Bottom of the lowest band, from local energies, in a simple cubic lattice with space group Pn3̄

A particle in the infinite continuum has H = −∇² + V, where

V = −1.5 C₁ − 8 C₂ − C₃
C₁ = cos(x + y) − cos(x − y) + cyclic
C₂ = cos x cos y cos z
C₃ = cos(3x + y) − cos(3x − y) + cyclic

Lengths are in units of a/2π and energies of (2πħ/a)²/2m, for a cube of side a. Reciprocal vectors G = (h, j, l) have integer entries, and |G|² = h² + j² + l². Bound the least energy E₀, which is measured from V's mean. “+ cyclic” adds the two images, under x → y → z → x, of all the terms before it in its sum.

Bounds are rounded outwards (lower ones down, upper ones up). Percentages come from the printed numbers.

Term by term V ≥ −(1.5×6 + 8×1 + 1×6) = −23, and subdividing the cell proves V ≥ v = −8.04. To improve on E₀ ≥ −8.04, write H = (∇ + ∇S)†·(∇ + ∇S) + ε, with S real and periodic. Here ε = V + ∇²S − |∇S|² is the local energy of exp(−S). The first term is nonnegative and annihilates exp(−S), so min ε ≤ E₀ ≤ max ε (Barta).

Build S from C₁, C₂ and C₃. Each symmetrized wave C below has −∇²C = tC, so its coefficient in ∇Cᵢ·∇Cⱼ is that in CᵢCⱼ times (tᵢ + tⱼ − t)/2.

wave | t | size at most
C₁ | 2 | 6
C₂ | 3 | 1
C₃ | 10 | 6
C₄ = cos 2x + cos 2y + cos 2z | 4 | 3
C₅ = cos 2x sin y sin z + cyclic | 6 | 3
C₆ = cos(2x + 2y) + cos(2x − 2y) + cyclic | 8 | 6
C₇ = sin 2x sin 2y cos z + cyclic | 9 | 3
C₈ = cos(3x + z) − cos(3x − z) + cyclic | 10 | 6
C₉ = cos 2x cos 2y cos 2z | 12 | 1
C₁₀ = sin 3x cos 2y sin z + cyclic | 14 | 3
C₁₁ = cos 4x + cos 4y + cos 4z | 16 | 3
C₁₂ = cos 4x sin y sin z + cyclic | 18 | 3
C₁₃ = cos(4x + 2y) + cos(4x − 2y) + cyclic | 20 | 6
C₁₄ = sin 4x sin 2y cos z + cyclic | 21 | 3
C₁₅ = cos 4x sin y sin 3z + cyclic | 26 | 3
C₁₆ = cos 6x + cos 6y + cos 6z | 36 | 3
C₁₇ = cos(6x + 2y) + cos(6x − 2y) + cyclic | 40 | 6

C₁² = 3 − 2 C₁ − 2 C₄ − 4 C₅ + (1/2) C₆, so |∇C₁|² = 6 − 2 C₁ + 4 C₅ − C₆
C₁C₂ = −(1/2) C₇, so ∇C₁·∇C₂ = C₇
C₁C₃ = C₄ + 2 C₅ − (1/2) C₆ − C₈ − 2 C₁₀ − C₁₁ − 2 C₁₂ + (1/2) C₁₃, so ∇C₁·∇C₃ = 4 C₄ + 6 C₅ − C₆ − C₈ + 2 C₁₀ + 2 C₁₁ + 6 C₁₂ − 2 C₁₃
C₂² = 1/8 + (1/8) C₄ + (1/16) C₆ + (1/8) C₉, so |∇C₂|² = 3/8 + (1/8) C₄ − (1/16) C₆ − (3/8) C₉
C₂C₃ = −(1/2) C₇ − (1/2) C₁₄, so ∇C₂·∇C₃ = −C₇ + 2 C₁₄
C₃² = 3 − C₄ + 4 C₁₀ − 4 C₁₅ − C₁₆ + (1/2) C₁₇, so |∇C₃|² = 30 − 8 C₄ + 12 C₁₀ + 12 C₁₅ + 8 C₁₆ − 5 C₁₇

For S = s₁C₁ + s₂C₂ + s₃C₃, ε has mean −6 s₁² − 0.375 s₂² − 30 s₃², and its terms include C₁ times −1.5 − 2 s₁ + 2 s₁², C₂ times −8 − 3 s₂ and C₃ times −1 − 10 s₃.

The coefficients −0.75, −8/3 and −0.1 would make ∇²S cancel V. Tuned for a term-by-term estimate, S = −0.04 C₁ − 0.62 C₂ − 0.1 C₃ gives
ε = −0.45375 − 1.4168 C₁ − 6.14 C₂ − 0.00005 C₄ − 0.0544 C₅ + 0.033625 C₆ + 0.0744 C₇ + 0.008 C₈ + 0.14415 C₉ − 0.136 C₁₀ − 0.016 C₁₁ − 0.048 C₁₂ + 0.016 C₁₃ − 0.248 C₁₄ − 0.12 C₁₅ − 0.08 C₁₆ + 0.05 C₁₇.
The waves add up to at most 17.762 in size, so E₀ ≥ −18.22, which is no better than v.

Tuned for the true minimum, S = −0.22 C₁ − 1.4 C₂ − 0.06 C₃ gives
ε = −1.1334 − 0.9632 C₁ − 3.8 C₂ − 0.4 C₃ − 0.3218 C₄ − 0.352 C₅ + 0.1973 C₆ − 0.448 C₇ + 0.0264 C₈ + 0.735 C₉ − 0.096 C₁₀ − 0.0528 C₁₁ − 0.1584 C₁₂ + 0.0528 C₁₃ − 0.336 C₁₄ − 0.0432 C₁₅ − 0.0288 C₁₆ + 0.018 C₁₇.
Subdivision proves −4.19 ≤ ε ≤ 5.7 everywhere.

Since min ε is concave in S, it can be maximized numerically, and then proved by subdivision. The listed waves join S in order of their terms' sizes in the last ε above. The shortfall is measured from the upper end of −3.310 ≤ E₀ ≤ −3.309, which Ritz's method and a Schur complement give in 498 fully symmetric functions (the ground state is positive, so it has that symmetry).

waves in S | rounded coefficients of C₁, C₂, C₃ | E₀ ≥ | relative shortfall | time
C₁, C₂ and C₃ | −0.22, −1.5, −0.06 | −4.18 | 26% | 1.8 s
+ C₆, C₇ | −0.19, −1.7, −0.06 | −3.99 | 21% | 0.5 s
+ C₄, C₅, C₁₄ | −0.30, −1.8, −0.07 | −3.71 | 12% | 0.7 s
+ C₈, C₉, C₁₀, C₁₂, C₁₃ | −0.28, −1.9, −0.07 | −3.57 | 7.9% | 0.9 s
+ C₁₁, C₁₅, C₁₆, C₁₇ | −0.28, −1.9, −0.07 | −3.54 | 7.0% | 1.1 s

The dual of the first row minimizes the energy over densities subject only to the uncertainty relation ⟨−∇²⟩ ≥ ⟨C₁⟩²/⟨6 − 2 C₁ + 4 C₅ − C₆⟩ and those for other mixtures of C₁, C₂ and C₃. These means are uncertified:

mean of | relaxed density | ground state
C₁ | 0.41 | 0.48
C₂ | 0.57 | 0.50
C₃ | 0.47 | 0.42
−∇² | 1.5 | 1.9

Second-order perturbation theory gives −1.5²×3/2 − 8²×(1/8)/3 − 1²×3/10 ≈ −6.342, which is provably too low, by about 92% of |E₀|.